Conserved strings in five Pauli strings on three qubits

Each site has a spin ½ with Pauli matrices X, Y, Z, and a string is a product of these. Find the lowest eigenvalue E₀, and the next, of
  (a) H = Y₁ + X₃ + X₁X₃ + Z₁X₃ − Y₁Y₂X₃
  (b) H = −Y₁ + 2X₃ − 2X₁X₃ + 2Z₁X₃ + 4Y₁Y₂X₃
  (c) H = −4Y₁ − 2X₃ − 2X₁X₃ − 4Z₁X₃ − 3Y₁Y₂X₃
  (d) H = Y₁ + X₃ + X₁X₃ − 2Z₁X₃ − 2Y₁Y₂X₃

Lower bounds are rounded down. Percentages come from the rounded numbers as printed.

(a) A sum Σ aP of mutually anticommuting strings squares to Σ a², so it is at least −√(Σ a²). Splitting the terms into such groups,
  X₁X₃ + Z₁X₃ − Y₁Y₂X₃ ≥ −√(1 + 1 + 1) = −√3
  Y₁ + X₃ ≥ −2 (term by term)
and E₀ ≥ −2 − √3 ≥ −3.7321.

The independent strings q₁ = X₃ and q₂ = Y₂X₃ commute with each other and with every term, so each can be set to ±1. Since Y₁Y₂X₃ = q₂·Y₁, X₃ = q₁,
  H = q₁ + (1 − q₂)Y₁ + X₁X₃ + Z₁X₃.
Here Y₁, X₁X₃ and Z₁X₃ anticommute. In a sector their sum is traceless, and gives a square root with either sign.

Each row is a sector. Its lowest level is the constant, if any, minus the length of each vector of coefficients.
q₁ q₂ | constant | coefficients of Y₁, X₁X₃, Z₁X₃ | lowest level
+ + | 1 | (0, 1, 1) | 1 − √2 ≈ −0.414
+ − | 1 | (2, 1, 1) | 1 − √6 ≈ −1.449
− + | −1 | (0, 1, 1) | −1 − √2 ≈ −2.414
− − | −1 | (2, 1, 1) | −1 − √6 ≈ −3.449

Each choice of the q's and of the roots' signs holds one state. So E₀ = −1 − √6 ≈ −3.4495, with one state. The next level is −1 − √2, and the gap is −√2 + √6 ≈ 1.0353. The first bound was 8.2% too low.

(b) Grouping the terms,
  −2X₁X₃ + 2Z₁X₃ + 4Y₁Y₂X₃ ≥ −√(4 + 4 + 16) = −2√6
  −Y₁ + 2X₃ ≥ −3 (term by term)
and E₀ ≥ −3 − 2√6 ≥ −7.8990.

As before,
  H = 2q₁ + (−1 + 4q₂)Y₁ − 2X₁X₃ + 2Z₁X₃.

q₁ q₂ | constant | coefficients of Y₁, X₁X₃, Z₁X₃ | lowest level
+ + | 2 | (3, −2, 2) | 2 − √17 ≈ −2.123
+ − | 2 | (−5, −2, 2) | 2 − √33 ≈ −3.745
− + | −2 | (3, −2, 2) | −2 − √17 ≈ −6.123
− − | −2 | (−5, −2, 2) | −2 − √33 ≈ −7.745

Each choice of the q's and of the roots' signs holds one state. So E₀ = −2 − √33 ≈ −7.7446, with one state. The next level is −2 − √17, and the gap is −√17 + √33 ≈ 1.6215. The first bound was 2.0% too low.

(c) Grouping the terms,
  −4Y₁ − 2X₁X₃ − 4Z₁X₃ ≥ −√(16 + 4 + 16) = −6
  −2X₃ − 3Y₁Y₂X₃ ≥ −5 (term by term)
and E₀ ≥ −11.

As before,
  H = −2q₁ + (−4 − 3q₂)Y₁ − 2X₁X₃ − 4Z₁X₃.

q₁ q₂ | constant | coefficients of Y₁, X₁X₃, Z₁X₃ | lowest level
+ + | −2 | (−7, −2, −4) | −2 − √69 ≈ −10.307
+ − | −2 | (−1, −2, −4) | −2 − √21 ≈ −6.583
− + | 2 | (−7, −2, −4) | 2 − √69 ≈ −6.307
− − | 2 | (−1, −2, −4) | 2 − √21 ≈ −2.583

Each choice of the q's and of the roots' signs holds one state. So E₀ = −2 − √69 ≈ −10.3066, with one state. The next level is −2 − √21, and the gap is −√21 + √69 ≈ 3.7240. The first bound was 6.7% too low.

(d) Grouping the terms,
  X₁X₃ − 2Z₁X₃ − 2Y₁Y₂X₃ ≥ −√(1 + 4 + 4) = −3
  Y₁ + X₃ ≥ −2 (term by term)
and E₀ ≥ −5.

As before,
  H = q₁ + (1 − 2q₂)Y₁ + X₁X₃ − 2Z₁X₃.

q₁ q₂ | constant | coefficients of Y₁, X₁X₃, Z₁X₃ | lowest level
+ + | 1 | (−1, 1, −2) | 1 − √6 ≈ −1.449
+ − | 1 | (3, 1, −2) | 1 − √14 ≈ −2.742
− + | −1 | (−1, 1, −2) | −1 − √6 ≈ −3.449
− − | −1 | (3, 1, −2) | −1 − √14 ≈ −4.742

Each choice of the q's and of the roots' signs holds one state. So E₀ = −1 − √14 ≈ −4.7417, with one state. The next level is −1 − √6, and the gap is −√6 + √14 ≈ 1.2922. The first bound was 5.4% too low.